Frustrating spins 1/2 and 7/2 on a centred wheel with 5 spokes

Sites 1…5 have spin s = 7/2; site 6 has spin s = 1/2. H = Σ J Sᵢ·Sⱼ over 10 bonds:
J = 1 on 1–2, 1–6, 2–3, 3–6, 4–6, 5–6
J = x on 1–5, 2–6, 3–4, 4–5
As x rises from 0, bound the first point x* at which the ground state's total spin changes.

Bounds are rounded outwards (lower ones down, upper ones up), and the intercepts and slopes of the states' lines are rounded up. Percentages come from the printed bounds.

Write H = A + xB. For x ≤ 0, Lieb–Mattis applies to the sublattices {1,3,4,5} and {2,6}, of spins 4×7/2 = 14 and 7/2 + 1/2 = 4, so S = 10. Let E be the lowest energy with S = 10, and F that of the other 18 sectors. Certified diagonalization (0.6 s) gives, at x = 0:
S | multiplets | energy ≥ | slope ⟨B⟩ ≤
6 | 544 | −33.392 | 1.487
7 | 500 | −33.869 | 8.668
8 | 436 | −34.351 | 16.854
9 | 360 | −34.836 | 26.044
10 | 280 | −35.323 | 36.236
11 | 204 | −30.833 | 34.866
12 | 140 | −25.395 | 34.241
13 | 91 | −18.982 | 34.108
The 11 sectors left out have energy ≥ −32.919.

Split B into solvable pieces, with S(…) summing spins:
  0.5 S₄·S(3,5) ≥ −0.5×(7/2)×(7 + 1) = −14; likewise S₅·S(1,4)
  0.5 S₁·S₅ ≥ −0.5×(7/2)×(7/2 + 1) = −7.875; likewise S₃·S₄
  S₂·S₆ ≥ −(1/2)×(7/2 + 1) = −2.25
Pairs in several pieces get their full J: 2×0.5 = 1 on 1–5, 4–5 (and pairs equivalent by symmetry). So B ≥ −2×14 − 2×7.875 − 2.25 = −46. By Weyl, F ≥ −34.836 − 46x while E's state at x = 0 gives E ≤ −35.322 + 36.236x, so x* ≥ 0.486/82.236 ≥ 0.00590.

E and F are concave, so they lie above their chords and below their states' lines ⟨A⟩ + x⟨B⟩. The spin holds while one of E's lines is under F's chords, and has changed once one of F's lines is under E's chords. A coarse scan first finds the spin changed at x = 0.5, so start there.
x = 0.5: E ≥ −20.449 with line −29.403 + 17.91x, and F ≥ −43.098 (S = 0) with line −28.59 − 29.013x.
  −35.322 + 36.236x minus F's chord is −0.486 at 0 and 25.894 at 0.5, so x* ≥ 0.5×0.486/26.38 ≥ 0.0092.
  −28.59 − 29.013x minus E's chord is 6.733 at 0 and −22.6475 at 0.5, so x* ≤ 0.5×6.733/29.3805 ≤ 0.12.
x = 0.05: E ≥ −33.521 with line −35.31 + 35.8x, and F ≥ −33.549 (S = 9) with line −34.82 + 25.432x.
  −35.31 + 35.8x minus F's chord is −0.474 at 0 and 0.029 at 0.05, so x* ≥ 0.05×0.474/0.503 ≥ 0.04711.
  −34.82 + 25.432x minus E's chord is 0.503 at 0 and −0.0274 at 0.05, so x* ≤ 0.05×0.503/0.5304 ≤ 0.04742.
x = 0.0473: E ≥ −33.6177 with line −35.3122 + 35.8267x, and F ≥ −33.6172 (S = 9) with line −34.8216 + 25.4644x.
  [0, 0.0473] is safe: at worst, at 0.0473, −33.6175 < −33.6172.
  −35.3122 + 35.8267x minus F's chord is −0.00039709 at 0.0473 and 0.028135 at 0.05, so x* ≥ 0.0473 + 0.0027×0.00039709/0.02853209 ≥ 0.04733.
  −34.8216 + 25.4644x minus E's chord is 0.00056612 at 0.0473 and −0.02738 at 0.05, so x* ≤ 0.0473 + 0.0027×0.00056612/0.02794612 ≤ 0.04736.

So 0.04733 ≤ x* ≤ 0.04736. The width is 0.063% of the lower end, and Weyl's bound reached 12% of that end. To first order in x, S = 9 would cross at (−34.836 + 35.323)/(36.236 − 26.044) ≈ 0.0478. Classical spins start to cant near 0.0469. Further diagonalization finds a ground state with S = 9 at x = 0.0475; S = 0 at x = 0.5, 1, 1.5 and 2; S = 1 at x = 3; S = 2 at x = 5; S = 3 at x = 10.